Choosing moments to bound the energy of a C₁₂H₁₂ non-Kekulé diradical with one heptagon in the Hubbard model

The molecule is C₁₂H₁₂, with the SMILES [CH2]C(=C)C1=CC(=C)C=CC([CH2])=C1. Its 12 carbons, numbered in that order, have one π orbital each, and the 12 bonds are 1–2–3, 4–5–6–7, 8–9–10–11, 2–4, 4–12, 6–8 and 10–12. The Hamiltonian is H = −t Σ hᵢⱼ + U Σ nᵢ↑nᵢ↓, where hᵢⱼ = Σσ (c†ᵢσ cⱼσ + h.c.) hops along a bond. Here t = 1 and U = 2, so energies are in units of t.

E₀ is the lowest energy of this finite lattice model with 12 π electrons. Which of eight families of constraints raise a lower bound on it most cheaply?

Bounds are rounded outwards (lower ones down, upper ones up), and in the table of candidates, shares between 1.5% and 2% are rounded down. Unless stated otherwise, gaps and percentages come from the printed numbers.

The Hückel levels are −2.265, −1.765, −1.618, −1, −0.407, 0 (twice), 0.618, 0.743, 1.522, 2 and 2.172, so 12 free electrons leave an open shell, with two in the two orbitals at 0, at a total of −14.11. With the interaction, the best determinant found, which breaks spin symmetry with |n↑ − n↓| up to 0.70, gives E₀ ≤ −8.7292, and a Lanczos vector of spin 0 over 853,776 determinants gives E₀ ≤ −9.4501. Their difference, 0.7209, serves as the correlation energy.

A ground state makes the matrix ⟨A†B⟩ positive semidefinite for A, B in any list of operators, and has ⟨A†(Σnᵢ − 12)⟩ = 0, so the least ⟨H⟩ under these conditions is a lower bound. The first list has 1, cᵢσ, nᵢ, nᵢ↑nᵢ↓, cᵢ↑cᵢ↓, the spins Sᵢ and their adjoints. Averaging over spin rotations and the four permutations of the atoms that preserve H leaves 233 unknown moments, and the bound is −14.0969. No state has the optimal moments found. They make atom 2 empty, single and double with probabilities p₀ = 0.000, p₁ = 1.000 and p₂ = 0.000, for which Cauchy–Schwarz limits √(⟨h₁₂⟩² + ⟨h₂₃⟩² + ⟨h₂₄⟩²) to √(8p₁)(√p₀ + √p₂) = 0.00, yet they have √(1.319² + 1.319² + 0.710²) = 2.00.

At atom 2 the equations of motion are
  [c₂↑, H] = −c₁↑ − c₃↑ − c₄↑ + 2n₂↓c₂↑,
  [n₂↓c₂↑, H] = 2n₂↓c₂↑ − (n₂↓c₁↑ − S⁻₂c₁↓ + c†₁↓c₂↑c₂↓) − (n₂↓c₃↑ − S⁻₂c₃↓ + c†₃↓c₂↑c₂↓) − (n₂↓c₄↑ − S⁻₂c₄↓ + c†₄↓c₂↑c₂↓).
They suggest some of these eight candidates, each taken together with adjoints, spin-rotated images and i ↔ j:
- Hubbard operators: nᵢ↓cᵢ↑ on the 12 atoms
- bond hops: c†ᵢσ cⱼσ′ on the 12 bonds
- spin-dressed electrons: Sᶻᵢcⱼ↑ + S⁻ᵢcⱼ↓ on the 12 bonds
- pair-dressed holes: c†ⱼ↓cᵢ↑cᵢ↓ on the 12 bonds
- assisted hops: Σσ (nᵢ,−σ − ½)c†ᵢσ cⱼσ on the 12 bonds
- distant spin dressings: Sᶻᵢcₖ↑ + S⁻ᵢcₖ↓ on the 16 pairs i, k two bonds apart
- three-site density matrices: ρ ⪰ 0 on the 16 connected triples
- stationarity conditions: ⟨[H, A†B]⟩ = 0, true of any eigenstate, for A and B of the form cᵢ↑ or nᵢ↓cᵢ↑

Each round tries every candidate left. The table gives the share of the remaining gap that it closes, and in brackets the moments that it adds. Of those that close at least 2% and a third of the round's largest share, the best per added moment is kept. A row ends when its family is kept. We stop after six rounds. Figures for sets whose bounds aren't printed use unrounded values.

candidate | round 1 | round 2 | round 3 | round 4 | round 5 | round 6
Hubbard operators | 84% (91)
bond hops | 74% (287) | 3% (274) | 11% (249) | 1.7% (218) | 2% (184) | 2% (184)
spin-dressed electrons | 0% (235) | 56% (318)
pair-dressed holes | 47% (221) | 8% (311) | 4% (482) | 3% (697) | 15% (606)
assisted hops | 40% (489) | 0% (460) | <0.1% (460) | 0.2% (460) | 0% (312) | 0.1% (312)
distant spin dressings | 0% (355) | 46% (453) | 51% (705)
three-site density matrices | 63% (605) | 21% (560) | 32% (469) | 4% (437)
stationarity conditions | 0% (113) | <0.1% (82) | 3% (82) | 1% (82) | 3% (63) | 2% (63)

round | added | moments | largest block | seconds for the kept set | E₀ ≥ | gap/correlation energy
1 | Hubbard operators | 324 | 14 | 0.05 | −10.1906 | 103%
2 | spin-dressed electrons | 642 | 27 | 0.2 | −9.7748 | 45%
3 | distant spin dressings | 1347 | 43 | 0.9 | −9.6084 | 22%
4 | three-site density matrices | 1784 | 43 | 2.3 | −9.6013 | 21%
5 | pair-dressed holes | 2390 | 56 | 4.3 | −9.5781 | 18%
6 | stationarity conditions | 2453 | 56 | 4.9 | −9.5750 | 17%

The spin-dressed electrons work together with the Hubbard operators: they raise the bound by under 0.001 in round 1, but by 0.4158 in round 2. Once the Hubbard operators are in, the gain from bond hops falls from 3.443 to 0.023. Leaving one family out of the final set multiplies its gap by 2.7 (Hubbard operators), 2.2 (spin-dressed electrons), 1.45 (distant spin dressings), 1.17 (three-site density matrices), 1.17 (pair-dressed holes) and 1.02 (stationarity conditions).

Here are some uncertified moments of the optima found, beside the symmetry-averaged trial state's. Spin correlations are left out where the energy needn't fix them yet.

moment | round 1 | round 2 | round 6 | trial state
⟨n₁⟩ | 1.000 | 1.003 | 1.000 | 1.000
⟨n₂⟩ | 1.007 | 1.004 | 1.001 | 1.001
⟨n₄⟩ | 0.996 | 0.992 | 0.996 | 0.996
⟨n₅⟩ | 0.996 | 0.988 | 0.989 | 0.986
⟨n₆⟩ | 1.000 | 1.002 | 1.002 | 1.002
⟨n₇⟩ | 1.008 | 1.015 | 1.017 | 1.022
⟨n₈⟩ | 0.995 | 0.993 | 0.993 | 0.992
⟨n₁↑n₁↓⟩ | 0.076 | 0.096 | 0.103 | 0.104
⟨n₂↑n₂↓⟩ | 0.177 | 0.180 | 0.183 | 0.185
⟨n₄↑n₄↓⟩ | 0.158 | 0.170 | 0.178 | 0.185
⟨n₅↑n₅↓⟩ | 0.115 | 0.134 | 0.141 | 0.149
⟨n₆↑n₆↓⟩ | 0.169 | 0.180 | 0.183 | 0.188
⟨n₇↑n₇↓⟩ | 0.090 | 0.117 | 0.127 | 0.142
⟨n₈↑n₈↓⟩ | 0.135 | 0.152 | 0.157 | 0.163
⟨h₁₂⟩ | 1.228 | 1.198 | 1.202 | 1.204
⟨h₂₄⟩ | 0.744 | 0.770 | 0.724 | 0.731
⟨h₄₅⟩ | 1.135 | 1.136 | 1.147 | 1.144
⟨h₅₆⟩ | 0.983 | 0.981 | 0.963 | 0.950
⟨h₆₇⟩ | 1.291 | 1.310 | 1.334 | 1.375
⟨h₆₈⟩ | 0.889 | 0.852 | 0.808 | 0.777
⟨h₈₉⟩ | 1.405 | 1.468 | 1.507 | 1.542
⟨S₁·S₂⟩ | – | −0.288 | −0.266 | −0.264
⟨S₂·S₄⟩ | – | −0.111 | −0.085 | −0.083
⟨S₄·S₅⟩ | – | −0.246 | −0.229 | −0.217
⟨S₅·S₆⟩ | – | −0.197 | −0.162 | −0.148
⟨S₆·S₇⟩ | – | −0.320 | −0.315 | −0.320
⟨S₆·S₈⟩ | – | −0.148 | −0.105 | −0.089

With the multipliers checked in interval arithmetic, the families kept give −9.5750 ≤ E₀ ≤ −9.4501. For other values of U, here is the bracket with the first list and Hubbard operators, and the share of it that one more family closes.

U | 1 | 4 | 8 | 16
E₀ ≤ | −11.540 | −6.527 | −3.750 | −1.955
E₀ ≥ | −11.899 | −7.771 | −5.061 | −2.848
bond hops | 1% | 5% | 4% | 3%
spin-dressed electrons | 56% | 57% | 60% | 64%
pair-dressed holes | 9% | 6% | 5% | 2%
assisted hops | 0% | 0% | 0% | 0%
distant spin dressings | 53% | 34% | 22% | 11%
three-site density matrices | 24% | 24% | 31% | 38%
stationarity conditions | 0% | 0% | 0% | 0%